First hole band in a continuum model of twisted bilayer MoS₂ at 4.5°, with a 10 meV bias

Take a moiré period of 4.0 nm and a mass of 0.55 mₑ, rounded so that a wave p = (h, j), in reciprocal vectors 60° apart, costs 228|p|² = 228(h² + hj + j²) meV. Summing over g = (1, 0), (−1, 1), (0, −1), and with illustrative couplings, one valley's holes see −16 Σ cos(g·r + 90°) + 5 in layer 1 and −16 Σ cos(g·r − 90°) − 5 in layer 2. Tunnelling out of layer 2 multiplies by −9 Σ exp(iq·r), over q = (−1/3, −1/3), (2/3, −1/3), (−1/3, 2/3). Bloch vector k has p = k + G + K in layer 1 and k + G − K in layer 2, with K = (1/3, 1/3). G is any reciprocal vector. With bands E₁(k) ≤ E₂(k) ≤ …, bound the first one's width W and the gap Δ = min E₂ − max E₁, and test whether the band is topological.

Bounds not marked as approximate are rounded outwards (lower ones down, upper ones up), scaled squared distances up and margins down. Percentages and bounds on W and Δ come from the printed numbers.

The potential is at least −46.6 and the tunnelling at most 27 in norm, so H ≥ 228|p|² − 73.6. Using that on the waves beyond a cutoff, in the Schur complement, gives a lower matrix to set against Ritz's. At Γ and ±K, combine each wave with its turns by 120°, which takes (1, 0) to (−1, 1), and by 240°, weighted by 1, ωᵐ and ω²ᵐ, with ω = exp(2πi/3). H conserves this rotation index m, and the waves with |p|² ≤ 1/3 give these small matrices:

k | m | layer: diagonal entry | size of coupling | lowest level ≤ | with more waves
Γ | 0 | 1: 76 + 5 − 16 cos 90° = 81; 2: 76 − 5 − 16 cos 90° = 71 | 18 | 57.4 | [56.7, 56.8]
Γ | 1 | 1: 76 + 5 − 16 cos 210° ≈ 94.86; 2: 76 − 5 − 16 cos 210° ≈ 84.86 | 9 | 79.6 | [77.1, 77.2]
Γ | 2 | 1: 76 + 5 − 16 cos 330° ≈ 67.14; 2: 76 − 5 − 16 cos 330° ≈ 57.14 | 9 | 51.9 | [51.3, 51.4]
K | 0 | 1: 76 + 5 − 16 cos 90° = 81; 2: −5 | 9√3 | −7.7 | [−9.4, −9.3]
K | 1 | 1: 76 + 5 − 16 cos 330° ≈ 67.14 | – | 67.2 | [65.1, 65.2]
K | 2 | 1: 76 + 5 − 16 cos 210° ≈ 94.86 | – | 94.9 | [92.3, 92.4]
−K | 0 | 1: 5; 2: 76 − 5 − 16 cos 90° = 71 | 9√3 | 1.6 | [−0.1, 0.0]
−K | 1 | 2: 76 − 5 − 16 cos 330° ≈ 57.14 | – | 57.2 | [55.2, 55.3]
−K | 2 | 2: 76 − 5 − 16 cos 210° ≈ 84.86 | – | 84.9 | [82.4, 82.5]

In the whole zone |k| ≤ 1/√3, and one lower matrix serves for all levels below 67 if the omitted waves lie higher:

waves | omitted waves at least | upper − lower for E₁ and E₂ at the corners
24 | 228(√(13/3) − 1/√3)² − 73.6 ≈ 442 | up to about 0.12
42 | 228(√(19/3) − 1/√3)² − 73.6 ≈ 784 | up to about 0.00042

The rotations and a mirror with complex conjugation leave 1/6 of the zone, a triangle with corners Γ = (0, 0), K′ = (2/3, −1/3) and K = (1/3, 1/3) (K′ is equivalent to −K). Cut it into cells, and let μ ≤ E₁ be the lower matrix's least eigenvalue. For any point c, μ − 228|k − c|² is concave in k, so its least value at the corners bounds the whole cell. With rounded entries, four triangles give E₁ ≥ −13.9:

corners | μ there | c | 228 × squared distance to c | least difference
Γ, (1/3, −1/6), (1/6, 1/6) | 51.3, 16.5, 8.4 | (0.21, 0.07) | 14.6, 9.6, 1.7 | 6.7
(1/6, 1/6), (1/3, −1/6), K | 8.4, 16.5, −9.4 | (0.33, 0.2) | 7.6, 30.4, 4.2 | −13.9
(1/3, −1/6), (1/2, 0), K | 16.5, 5.6, −9.4 | (0.33, 0.2) | 30.4, 8.0, 4.2 | −13.9
(1/3, −1/6), K′, (1/2, 0) | 16.5, −0.1, 5.6 | (0.61, −0.22) | 14.8, 2.2, 8.3 | −2.7

From above, freeze each cell's lowest state at its centre. Its energy is convex in k, so the corners prove E₁ ≤ 57.8:

corners | frozen state's energy there
Γ, (1/6, −1/12), (1/6, 1/6) | 57.8, 43.1, 12.9
(1/6, −1/12), (1/3, −1/6), (1/6, 1/6) | 38.9, 27.6, 21.7
(1/6, 1/6), (1/3, −1/6), K | 8.8, 43.1, −7.3
(1/3, −1/6), K′, K | 23.4, 20.7, 33.4

E₂ is bounded from below like E₁, after adding to the lower matrix a large multiple of the projector on the centre's lowest state, which has rank one. Conversely, E₁ ≤ −9.351 at K, E₁ ≥ 51.339 at Γ and E₂ ≤ 24.278 at about (0.518, −0.036), found by the bisection below, so Δ ≤ −27.061 and W ≥ 60.690. The slack is the distance to that, as a share of it. Now bisect the worst cell repeatedly, each half keeping its parent's bound if that is better. Here the corner values and distances aren't rounded.

triangles, at most | min E₁ ≥ | max E₁ ≤ | min E₂ ≥ | W ≤ | slack | time
4 | −13.6 | 57.8 | 18.9 | 71.4 | 18% | 0.2 s
16 | −9.353 | 51.355 | 23.985 | 60.708 | 0.030% | 0.6 s
64 | −9.353 | 51.355 | 24.276 | 60.708 | 0.030% | 1.4 s

So 60.690 ≤ W ≤ 60.708 and −27.079 ≤ Δ ≤ −27.061 meV. The bands overlap in energy, so these bounds don't show that band 1 is separate, or decide its Chern number.

As the bias (half of which is added to layer 1, and half taken from the last layer) varies from its 10 meV, these are the lowest state's m and the least margin by which it lies below the next:

bias | Γ | K | −K
0 | 2, by 4.6 | 0, by 64 | 0, by 64
5 | 2, by 4.8 | 0, by 69 | 0, by 60
15 | 2, by 6.1 | 0, by 79 | 0, by 50
40 | 2, by 9.2 | 0, by 103 | 0, by 27
80 | 2, by 11 | 0, by 142 | 1, by 0.68

So bands 1 and 2 touch at −K between 40 and 80.